A moment bootstrap for the spinless t–V model on the chain of linked squares at n = 3/8

Spinless fermions move on an infinite one-dimensional lattice with sites A, B, C and D in each cell. Each cell's bonds, with the far end's cell offset in brackets, are of two types:
  α (in squares): A–B, A–C, B–D, C–D
  β (links): D–A(1)
Coordination numbers are 3 for A and D, and 2 for B and C.

  H = Σ_bonds [−t T_ij + V n_i n_j],

with T_ij = c†_i c_j + h.c. and n_i = c†_i c_i. Here t = 1 and V = 6. There are n = 3/8 fermions per site, or 3/2 per cell, and e is the ground-state energy per site. Which families of operators raise the lower bound on e most?

Bounds on e are rounded outwards (lower ones down, upper ones up). Gaps and percentages come from the rounded bounds.

For any operators O_a, the matrix ⟨O_a† O_b⟩ is positive semidefinite. The expectation values (moments) of a ground state averaged over the symmetries of H obey this. So the least energy of all symmetric moments that do, and that have the given density, is a lower bound, which a sum of squares certifies. Sites are named by position, so B1 is site B of cell 1. The equations of motion
  [c(A1), H] = −[c(D0) + c(B1) + c(C1)] + 6 [n(D0) + n(B1) + n(C1)] c(A1),
  [c(B0), H] = −[c(A0) + c(D0)] + 6 [n(A0) + n(D0)] c(B0)
suggest which O to try.

Positive density matrices on single bonds, kept throughout, give e ≥ −0.9606. At that optimum the amplitudes g = ⟨c†_i c_j⟩ around site A have Σg² = 2 × 0.364² + 0.466² ≈ 0.482, above Pauli's limit ⟨n⟩(1 − ⟨n⟩) = 0.466 × 0.534 ≈ 0.249. Operators are taken from windows: those of radius 0 to 10, counted in bonds, around the sites A0 B0 hold 2, 5, 8, 11, …, 27 and 29 sites. Taking as O every c_i and c†_i in the largest window gives −0.6148. With windows of radius 0, 1, 2, 3, 5, 8 and 10 this bound is −0.9606, −0.6768, −0.6404, −0.6264, −0.6196, −0.6159 and −0.6148.

Upper bounds come from trial states. Uncorrelated sites, filled at random, have energy 135/128. A Hartree–Fock state in a doubled cell (densities that differ by up to 0.71 on equivalent sites) gives e ≤ −0.3184. A matrix-product state of bond dimension 16 gives e ≤ −0.3400. A gap is the distance from a lower bound to −0.3400, relative to the energy 135/128 + 0.3400 ≈ 1.3947 gained over the uncorrelated sites.

Each round now tries every remaining family and keeps the best. One-site operators fill the window of radius 7, and the others that of radius 6, which has 22 bonds. Here a pair i, j is a bond; a triple i, j, k is any three connected sites; l is two bonds from i; ñ_i = n_i − ½. Adjoints are included. The 6-site ρ is the density matrix of the sites D0 A1 B1 C1 D1 A2. A ground state also has ⟨[H, O]⟩ = 0, which is tried for number-conserving O of low degree whose equation needs no new moments. Trials above a size limit were skipped. Each entry is the rise of the rounded lower bound, in percent of the distance 0.2748 from −0.6148 to the upper bound, and 0 stands for anything under 0.05.
family | new moments at first | round 1 | round 2 | round 3 | round 4
{n_i, c†_i c_j} | 147 | 5.0 | 0.8 | 0 | not tried
c_i c_j | 36 | 0 | 0 | 0 | 0
ñ_i c_j | 235 | 57.3 | 9.6 | kept | kept
ñ_i ñ_j | 36 | 0 | 0 | 0 | 0
c†_i c_j c_k | 767 | 0 | 2.0 | 4.6 | not tried
ñ_i ñ_j c_k | 824 | 18.8 | 8.6 | 5.7 | kept
c_i c_j c_k | 103 | 0 | 0 | 0 | not tried
c†_i c_l | 91 | 0 | 0 | 0 | not tried
c_i c_l | 47 | 0 | 0 | 0 | 0
ñ_i c_l | 284 | 0 | 6.5 | 4.3 | not tried
6-site ρ | 151 | 79.4 | kept | kept | kept
⟨[H, O]⟩ = 0 | 0 | no equations | 0.4 | 0.7 | 0.1
Once 6-site ρ is in, the gain from ñ_i c_l grows from 0% to 6.5%. Once ñ_i c_j is in, the gain from c†_i c_j c_k grows from 2.0% to 4.6%. Most of what ñ_i c_j offered in round 1 is also supplied by 6-site ρ.

In the ladder each row adds to those above it. The last columns are some uncertified means at one optimum. Sums and limits use their unrounded values.
added | moments | largest matrix | seconds for this solve alone | lower bound | gap | T_ij on α | n_i n_j on α | T_ij on β | n_i n_j on β | Σg² | Pauli's limit
bonds only | 6 | 2 | <0.1 | −0.9606 | 44% | 0.728 | 0.000 | 0.932 | 0.000 | 0.482 | 0.249
c_i | 52 | 29 | <0.1 | −0.6148 | 20% | 0.472 | 0.000 | 0.570 | 0.000 | 0.193 | 0.250
6-site ρ | 203 | 29 | <0.1 | −0.3966 | 4.1% | 0.341 | 0.011 | 0.551 | 0.012 | 0.134 | 0.246
ñ_i c_j | 409 | 73 | 0.3 | −0.3703 | 2.2% | 0.343 | 0.011 | 0.434 | 0.008 | 0.106 | 0.237
ñ_i ñ_j c_k | 1538 | 172 | 6 | −0.3546 | 1.0% | 0.337 | 0.011 | 0.403 | 0.010 | 0.097 | 0.239
⟨[H, O]⟩ = 0 | 1538 | 172 | 5 | −0.3542 | 1.0% | 0.334 | 0.011 | 0.399 | 0.010 | 0.096 | 0.239

From the bound −0.3542 after round 4, leaving out ñ_i c_j costs 0.0167; ñ_i ñ_j c_k costs 0.0141; c_i costs 0.0093; 6-site ρ costs 0.0043; ⟨[H, O]⟩ = 0 costs 0.0004.

The gap 0.0142 of the best bound splits among the terms of H by the difference of their uncertified means:
term | coefficient per site | mean in the bound | in the best trial state | part of the gap
T_ij on α bonds | −1 | 0.33433 | 0.32815 | 0.00618
n_i n_j on α bonds | 6 | 0.01080 | 0.01100 | 0.00120
T_ij on β bonds | −0.25 | 0.39944 | 0.37654 | 0.00573
n_i n_j on β bonds | 1.5 | 0.01019 | 0.01080 | 0.00092
These approximate parts add up to 0.01403.

Result: −0.3542 ≤ e ≤ −0.3400, a gap of 1.0%. The best mean-field energy found, −0.3184, is too high by 0.0216 to 0.0358.